Two-mode Rabi model: lowest level of a sector

A doublet (σz = ±1, σ₊ = σ₋† = |↑⟩⟨↓|) couples to untruncated oscillators a and b. In units of a's quantum,
H = a†a + b†b + 0.5σz + 0.4(ab + a†b†)(σ₊ + σ₋).
Enclose the lowest energy E among the states that H connects to |0,0,↓⟩ (no quanta in a, none in b).

Bounds are rounded outwards (lower ones down, upper ones up). Gaps, misses and percentage errors come from the printed numbers.

abσ₊ annihilates |0,0,↓⟩, and a†b†σ₊ and a†b†σ₋ alternately generate |0,0,↓⟩, |1,1,↑⟩, |2,2,↓⟩, |3,3,↑⟩, |4,4,↓⟩, …. In this chain d(n) = ⟨n|H|n⟩ and β(n) = ⟨n−1|H|n⟩², counting sites from 0.
|2j,2j,↓⟩: d(2j) = 2j + 2j − 0.5 = 4j − 0.5, β(2j) = 0.16(2j)².
|2j+1,2j+1,↑⟩: d(2j+1) = (2j+1) + (2j+1) + 0.5 = 4j + 2.5, β(2j+1) = 0.16(2j+1)².
Thus d = −0.5, 2.5, 3.5, 6.5, 7.5, 10.5, 11.5, 14.5, … and β = 0, 0.16, 0.64, 1.44, 2.56, 4, 5.76, 7.84, ….

For any weight q > 0, a link can lower the energy by at most qψ(n)² + (β/q)ψ(n−1)², by a completed square. So H ≥ diag R, with R(n) = d(n) − q(n) − β(n+1)/q(n+1) and q(0) = 0. The weights q(2j) = 1.6(2j) and q(2j+1) = 1.6(2j+1) give
R(2j) = 4j − 0.5 − 1.6(2j) − 0.1(2j+1) = 0.6j − 0.6,
R(2j+1) = 4j + 2.5 − 1.6(2j+1) − 0.1(2j+2) = 0.6j + 0.7.
So R = −0.6, 0.7, 0, 1.3, 0.6, … and E ≥ R(0) = −0.6.

Now keep sites 0 to 3 exact. Beyond site 3, R(n) ≥ R(4) = 0.6 ≥ x = −0.5555, so there the pivots of H − x, eliminated inwards by p(n) = d(n) − x − β(n+1)/p(n+1), are at least q(n). From q(4) = 6.4, rounding down:
p(3): 7.0555 − 2.56/6.4 → 6.6555
p(2): 4.0555 − 1.44/6.6555 → 3.8391
p(1): 3.0555 − 0.64/3.8391 → 2.8887
p(0): 0.0555 − 0.16/2.8887 → 0.0001
All are positive, so E ≥ −0.5555. The state ψ = (200, −28, 6, −1) has Σψ² = 40821 and Σdψ² = −20000 + 1960 + 126 + 6.5 = −17907.5, and the links subtract 2(5600√0.16 + 168√0.64 + 6√1.44) ≥ 4763.2, so ⟨H⟩ ≤ (−17907.5 − 4763.2)/40821 ≤ −0.5553.

The coupling lowers the level by S = d(0) − E ≈ 0.0554. Each row is a separate certificate, whose pivots keep more digits than the worked ones.
last site kept | lower (pivots) | upper (chain cut there) | gap/S | time
1 | −0.5561 | −0.5524 | 0.067 | 3 ms
2 | −0.55546 | −0.55522 | 0.0043 | 3 ms
3 | −0.5553887 | −0.5553786 | 1.8e-4 | 4 ms
4 | −0.55538703 | −0.55538647 | 1.0e-5 | 4 ms
5 | −0.555386887 | −0.555386863 | 4.3e-7 | 7 ms

The bound −0.6 misses by 81% of S, of which 56% is ⟨R⟩ − R(0) and 44% the dropped squares. Uncertified, ⟨a†a⟩ ≈ 0.0205, ⟨b†b⟩ ≈ 0.0205 and ⟨σz⟩ ≈ −0.962.

Second-order perturbation theory about site 0 gives −0.5 − 0.16/3 ≈ −0.55333, which is too high by 3.7% of S. Fourth order adds (0.16/3²)(0.16/3 − 0.64/4) ≈ −0.00190, and the sum, −0.55523, is too high by 0.28% of S. Without the odd links (rotating-wave approximation) the lowest level is the unpaired |0,0,↓⟩, at −0.5, which is too high by 100% of S.

With the couplings scaled by λ, new round weights, and the miss and S taken from each row's upper bound:
λ | bound from the least R | E | its miss/S
0.25 | −0.50625 | [−0.50335, −0.50334] | 87%
0.5 | −0.5250 | [−0.5135, −0.5134] | 87%
1.5 | −0.7250 | [−0.6317, −0.6316] | 71%
2 | −0.900 | [−0.760, −0.759] | 54%